Delsarte–Yudin and Cohn–Woo three-point bounds for 15 axes on ℝP³ with the Gaussian core exp(−6r²)

N = 15 undirected axes in ℝ⁴ act as classical particles. Two at an angle θ have the distance r = sin θ. (As unit quaternions they are orientations of a rigid body, and θ is half the rotation angle.) The energy E sums exp(−6r²) over all 105 pairs, and E₀ is its minimum.

Bounds are rounded outwards (lower ones down, upper ones up). The percentages that pairs and triples leave or close come from the printed bounds.

With t = cos²θ, a pair has f(t) = exp(6t − 6). The zonal polynomials of ℝP³ are P₁ = (4t − 1)/3, P₂ = (16t² − 12t + 1)/5, P₃ = (64t³ − 80t² + 24t − 1)/7, P₄ = (256t⁴ − 448t³ + 240t² − 40t + 1)/9, … By the addition theorem, each structure factor S_k = 1 + (2/15) Σ_pairs P_k(t) is a sum of squares. For h = Σ c_k P_k,
E = 112.5 c₀ − 7.5 h(1) + Σ_pairs (f − h) + 7.5 Σ_(k≥1) c_k S_k,
so E₀ ≥ 112.5 c₀ − 7.5 h(1) if h ≤ f and c₁, c₂, … ≥ 0.

Where should h touch f? The uniform moments are ⟨t^j⟩ = 1/4, 1/8, 5/64, … If S₁ to S_m vanished, a particle's 14 partners would have Σ t^j = 15⟨t^j⟩ − 1 = 11/4, 7/8, 11/64, … up to j = m. Rule m, the Gauss or Radau quadrature for these sums, puts w partners at each root t of a polynomial. As f's derivatives are nonnegative, its Hermite interpolant there is an h ≤ f. Each has c_k ≥ 0, and proves E₀ ≥ 7.5 Σ w f. The last column is the rule's own 1 + Σ w P_(m+1)(t), which no real configuration can make negative. All entries are calculated from the unrounded t and w.
m | polynomial | t (w) | f(t) | lower bound | S_(m+1)
1 | 56t − 11 | 0.196 (14) | 0.008055 | 0.845 | −1.1
2 | t(22t − 7) | 0 (5.36), 7/22 (8.64) | 0.002479, 0.01672 | 1.1836 | 0.97
At m = 3, 16t² − 1 has a root outside (0, 1). Rule 2 has S₄ = 2.3, S₅ = −0.39, S₆ = 1.5, S₇ = 1.3, S₈ = 0.87. Imposing S_k ≥ 0 up to k = 14 gives 1.1977.

For an explicit h of degree 2, round the nodes to 0, 0.3, 0.3 (doubled where h is tangent). Calculated unrounded and shown to 6 decimals, f's divided differences are
order 0: 0.002479, 0.014996, 0.014996
order 1: 0.041723, 0.089973
order 2: 0.160836
h = 0.002479 + 0.041723t + 0.160836t(t − 0.3)
= 0.002479 − 0.006528t + 0.160836t²
= 0.020951 + 0.085574 P₁ + 0.050261 P₂.
Here f − h = t(t − 0.3)² f⁽³⁾(ξ)/6 ≥ 0, h(1) = 0.156786 and E₀ ≥ 1.181.

Could real particles follow rule 2? Call its shells A, B. The polynomials ℓ_a = Σ ℓ_ak P_k that are 1 on shell a and 0 on the others are 0.2143 − 2.3571 P₁, 0.7857 + 2.3571 P₁. Sums of their products would be uniform averages, so a pair in shell c, at t, would carry 15 Σ ℓ_ak ℓ_bk P_k(t)/n_k − ℓ_a(1)δ_bc − ℓ_b(1)δ_ac triangles with the other sides a and b, where n_k = 1, 9 counts harmonics. The table uses the unrounded t and ℓ.
ab on c | Gram determinant (best signs) | count
AA on A | 1 | 1.888
AB on A | 0.682 | 2.469
BB on A | 0.364 | 6.173
AA on B | 0.682 | 1.531
AB on B | 0.364 | 3.827
BB on B | 0.404 | 3.816
The counts aren't all integers.

For three distinct particles x, y, z let u = x·y, v = x·z, p = y·z − uv and q = (1 − u²)(1 − v²). The zonal polynomials of the azimuths about x become Q₀ = 1, Q₁ = p, Q₂ = (3p² − q)/2, Q₃ = (5p³ − 3pq)/2, Q₄ = (35p⁴ − 30p²q + 3q²)/8, Q₅ = (63p⁵ − 70p³q + 15pq²)/8, … Averaged over triples, for i, j of the parity of k, M_k[i, j] = 13⟨u^i v^j Q_k⟩ + ⟨u^(i+j) (1 − u²)^k⟩ is positive semidefinite, by the same addition theorem, and the Gram determinant requires q ≥ p². A semidefinite program adds this up to total degree D, and interval arithmetic verifies its bound.
D | moments | nearest shells t (w) with w > 0.06, uncertified | lower bound | seconds
8 | 14 | 0.01 (5.8), 0.33 (8.2) | no gain | 0.2
12 | 33 | 0 (4.4), 0.08 (1.7), 0.32 (4.7), 0.35 (3.2) | 1.2083 | 0.4
16 | 63 | 1×10⁻⁵ (3.4), 0.06 (2.9), 0.21 (0.4), 0.34 (7.3) | 1.2201 | 0.6
20 | 107 | 0.0009 (4.1), 0.09 (2.6), 0.34 (7.3) | 1.2214 | 3.2
24 | 168 | 0.0008 (3.8), 0.03 (0.6), 0.1 (2.4), 0.34 (7.3) | 1.2216 | 27

The best of 1000 numerical descents has, numerically, 2 kinds of site (9 + 6). Its pairs lie at t = 0 (×27), 1/16 (×18), 1/4 (×24), 3/8 (×36), where f = 0.002479, 0.003607, 0.01111, 0.02352. Its verified energy gives 1.2216 ≤ E₀ ≤ 1.2451. Pairs alone leave 3.8% of the upper bound. Triples close 0% of that at D = 8, 22.4% at D = 12, 47.3% at D = 16, 50.0% at D = 20 and 50.4% at D = 24, leaving 1.9%.

At D = 16 the gain over pairs (uncertified) falls to 94% without q ≥ p², 20% without M₁, 8% without M₂, 19% without M₃, 82% without M₄ and 64% without M₅. It stays above 95% without M₀. These tests don't cover the other constraints. At D = 24, S₁ to S₆ are 0.00036, 0.013, 1.1, 1.9, 0.22, 0.96 in the relaxed optimum and 0, 0.030, 1.1, 1.9, 0.28, 1.0 in the trial. On the trial, the certificate's slack comes from M₂ (31%), M₄ (26%), M₅ (20%), penalized triangles (17%) and smaller terms (6%).